Sums of squares for a spin-½ chain with XXZ and XX terms

Each site n ∈ ℤ has a spin ½, with Pauli matrices Xₙ, Yₙ, Zₙ, and

H = Σₙ [XₙXₙ₊₁Zₙ₊₂ − 0.5 XₙXₙ₊₁].

Bound the ground-state energy per site, e, by writing H as a constant plus squares.

Bounds are rounded outwards (lower ones down, upper ones up), but values after ≈ are rounded to the nearest. Gaps come from the printed numbers.

Term by term, e ≥ −1.5. Anticommuting terms do better, with a term shared among its translates where that helps: (0.5X₁X₂Z₃ + 0.5X₂X₃Z₄ − 0.5X₃X₄)² = 0.75, so e ≥ −√0.75 ≥ −0.867.

A square A†A has a nonnegative mean, and a Pauli string's lies in [−1, 1]. Write ≃ for equality once summed over translates.
A = 10 + Z₃ − 6X₃X₄ + 4X₁X₂Z₃ + 5X₂X₃Z₄ + 2X₃X₄Z₅ has A†A = 182 + 20Z₃ − 24Z₅ + 8X₁X₂ − 120X₃X₄ + 80X₁X₂Z₃ + 100X₂X₃Z₄ + 40X₃X₄Z₅ ≃ 182 − 4Z₁ − 112X₁X₂ + 220X₁X₂Z₃.
The summand of H is then ≃ (1/224) A†A − 13/16 + (1/56) Z₁ + (1/56) X₁X₂Z₃, so e ≥ −13/16 − 1/56 − 1/56 = −95/112 ≈ −0.8482.

Matrix-product states of bond dimension χ give e ≤ −0.785 (χ = 2), −0.7959 (χ = 4) and −0.7960 (χ = 8 to 32). The best product state found has −0.7581, which puts the correlation energy at about 0.0379. Gaps to −0.7960 below are fractions of that.

A semidefinite program finds the best squares built from all strings, of limited length, in a window of sites, with leftover terms of H bounded by their size:

most factors | most sites spanned | window | strings | e ≥ | gap | time
1 | 1 | 4 | 13 | −1.5 | 19× | 0.02 s
1 | 1 | 12 | 37 | −1.5 | 19× | 0.02 s
2 | 2 | 4 | 40 | −0.875 | 208% | 0.03 s
2 | 2 | 10 | 112 | −0.860 | 169% | 0.1 s
2 | 3 | 6 | 100 | −0.824 | 74% | 0.1 s
3 | 3 | 4 | 112 | −0.867 | 187% | 0.07 s
3 | 3 | 6 | 208 | −0.8007 | 12% | 0.7 s
2 | 3 | 10 | 184 | −0.821 | 66% | 0.5 s
3 | 3 | 8 | 304 | −0.7990 | 7.9% | 4 s
3 | 4 | 6 | 397 | −0.7993 | 8.7% | 4 s

So −0.7990 ≤ e ≤ −0.7960. The lower bound comes from the row (3, 3, 8), by a separate certificate that is not printed.

uncertified mean | best row's optimum | trial state
XₙXₙ₊₁Zₙ₊₂ | −0.438 | −0.426
XₙXₙ₊₁ | 0.723 | 0.741
Zₙ | −0.409 | −0.416